Partition function of an Ising spin glass on a random cubic graph

Spins σ = ±1 on sites a to n have H = −ΣJσσ′ over 21 bonds.
J = 1: ae, ah, bi, dn, em, fi, hn, il
J = −1: ak, bd, bf, cf, cl, cm, dk, ej, gk, gl, gn, hj, jm
Bound ln Z at kT = 1.

Bounds are rounded outwards (lower ones down, upper ones up), and the gaps between them come from the printed numbers.

As a trial state, keep only the tree ah, bd, cf, cl, cm, dk, dn, ej, gl, hj, hn, il, jm. Correlations multiply along it, with t = tanh(1) = 0.7616, so the other bonds' J⟨σσ⟩ are: ae via hj, t³; ak via hnd, t⁴; bf via dnhjmc, t⁷; bi via dnhjmcl, −t⁸; em via j, t²; fi via cl, t³; gk via lcmjhnd, −t⁸; gn via lcmjh, t⁶. Gibbs–Bogoliubov adds (t² + 2t³ + t⁴ + t⁶ + t⁷ − 2t⁸)/T to 14 ln 2 + 13 ln cosh(1), so ln Z ≥ 17.260. Retuning the tree's correlations gives 18.364, with ej moving most, to −0.99.

If a random tree contains each bond with probability ρ, then H is the mean of tree models with couplings J/ρ, and convexity bounds ln Z from above. With the two trees
ah, bf, cf, cl, dk, ej, fi, gk, gl, gn, hj, hn, jm
ae, ah, ak, bd, bi, cf, cm, dk, dn, ej, em, gk, il
equally likely, ln Z ≤ 14 ln 2 + 8 ln cosh(2) + 5 ln cosh(1) ≤ 22.473. Over all 29,397 spanning trees, ρ is the effective resistance: it runs from 22/41 on ej to 533/717 on cm. The unrounded values give 22.216.

Any n sites can hold Σρ ≤ n − 1, and within that limit the best ρ evens out |J|/ρ. The densest part is the whole graph, with Σ|J| = 21 for 13 tree bonds. So ln Z ≤ 14 ln 2 + 13 ln cosh(21/13) ≤ 22.198, whatever the signs.

Splitting Z by the relative signs of some spins merges them into one, which feels the sum of their fields. Each line bounds one branch's ln Z with its own best ρ, after any constant ΣJσσ′/T among the merged spins.
b = f: field −c − d + 2i; −1 + 13 ln 2 + ln cosh(2) + 11 ln cosh(18/11) ≤ 20.1206
b = −f: field c − d; 1 + 13 ln 2 + 11 ln cosh(17/11) + ln cosh(1) ≤ 20.3092
b = f = l: field −2c − d − g + 3i; −1 + 12 ln 2 + ln cosh(3) + ln cosh(2) + 9 ln cosh(5/3) ≤ 20.030
b = f = −l: field −d + g + i; −1 + 12 ln 2 + 9 ln cosh(14/9) + 2 ln cosh(1) ≤ 16.340
b = −f = l: field −d − g + i; 1 + 12 ln 2 + 9 ln cosh(14/9) + 2 ln cosh(1) ≤ 18.340
b = −f = −l: field 2c − d + g − i; 1 + 12 ln 2 + ln cosh(2) + 9 ln cosh(5/3) + ln cosh(1) ≤ 20.154
b = f = l = n: field −2c − 2g + h + 3i; −1 + 11 ln 2 + ln cosh(3) + 2 ln cosh(2) + 6 ln cosh(5/3) + ln cosh(1) ≤ 18.0692
b = f = l = −n: field −2c − 2d − h + 3i; −1 + 11 ln 2 + ln cosh(3) + 2 ln cosh(2) + 6 ln cosh(5/3) + ln cosh(1) ≤ 18.0692
b = f = −l = n: field h + i; −1 + 11 ln 2 + 4 ln cosh(3/2) + 6 ln cosh(1) ≤ 12.6491
b = f = −l = −n: field −2d + 2g − h + i; −1 + 11 ln 2 + 3 ln cosh(2) + 5 ln cosh(8/5) + 2 ln cosh(1) ≤ 16.2013
b = −f = l = n: field −2g + h + i; 1 + 11 ln 2 + ln cosh(2) + 6 ln cosh(3/2) + 3 ln cosh(1) ≤ 16.3837
b = −f = l = −n: field −2d − h + i; 1 + 11 ln 2 + ln cosh(2) + 6 ln cosh(3/2) + 3 ln cosh(1) ≤ 16.3837
b = −f = −l = n: field 2c + h − i; 1 + 11 ln 2 + ln cosh(2) + 5 ln cosh(8/5) + 4 ln cosh(1) ≤ 16.4188
b = −f = −l = −n: field 2c − 2d + 2g − h − i; 1 + 11 ln 2 + 4 ln cosh(2) + 5 ln cosh(9/5) + ln cosh(1) ≤ 20.0275
The table sums Z over these branches and those of further splits, giving each its own retuned tree for the lower bound. The spins are picked greedily for the upper bound, in an untimed search. Gaps are relative to ln Z − 14 ln 2, which by enumeration is 8.980.
spins merged | ln Z ≥ | ln Z ≤ | gap | time
bf | 18.319 | 20.913 | 29% | 0.1 s
bfl | 18.447 | 20.881 | 27% | 0.2 s
bfln | 18.563 | 20.353 | 20% | 0.4 s
bflnk | 18.639 | 19.664 | 11% | 0.7 s
bflnka | 18.664 | 19.183 | 5.8% | 1 s
bflnkam | 18.681 | 18.782 | 1.1% | 1 s
bflnkamj | 18.684 | 18.685 | 0.011% | 0.3 s

Of two rings of 3 bonds, bfi is frustrated; of three rings of 4 bonds, dkgn is frustrated. Enumeration gives the levels −17 (×2), −15 (×14), −13 (×50), −11 (×154), … and ln Z = 18.684. Bethe's choice ρ = 1 gives 18.813, which the bounds already show to be too high. At other temperatures, without branching, ln Z is bounded as follows.
T | tree ≥ | exact | reweighted ≤
4 | 10.13 | 10.36 | 10.74
2 | 11.66 | 12.26 | 13.56
1/2 | 34.80 | 34.82 | 42.72
1/4 | 68.69 | 68.70 | 84.70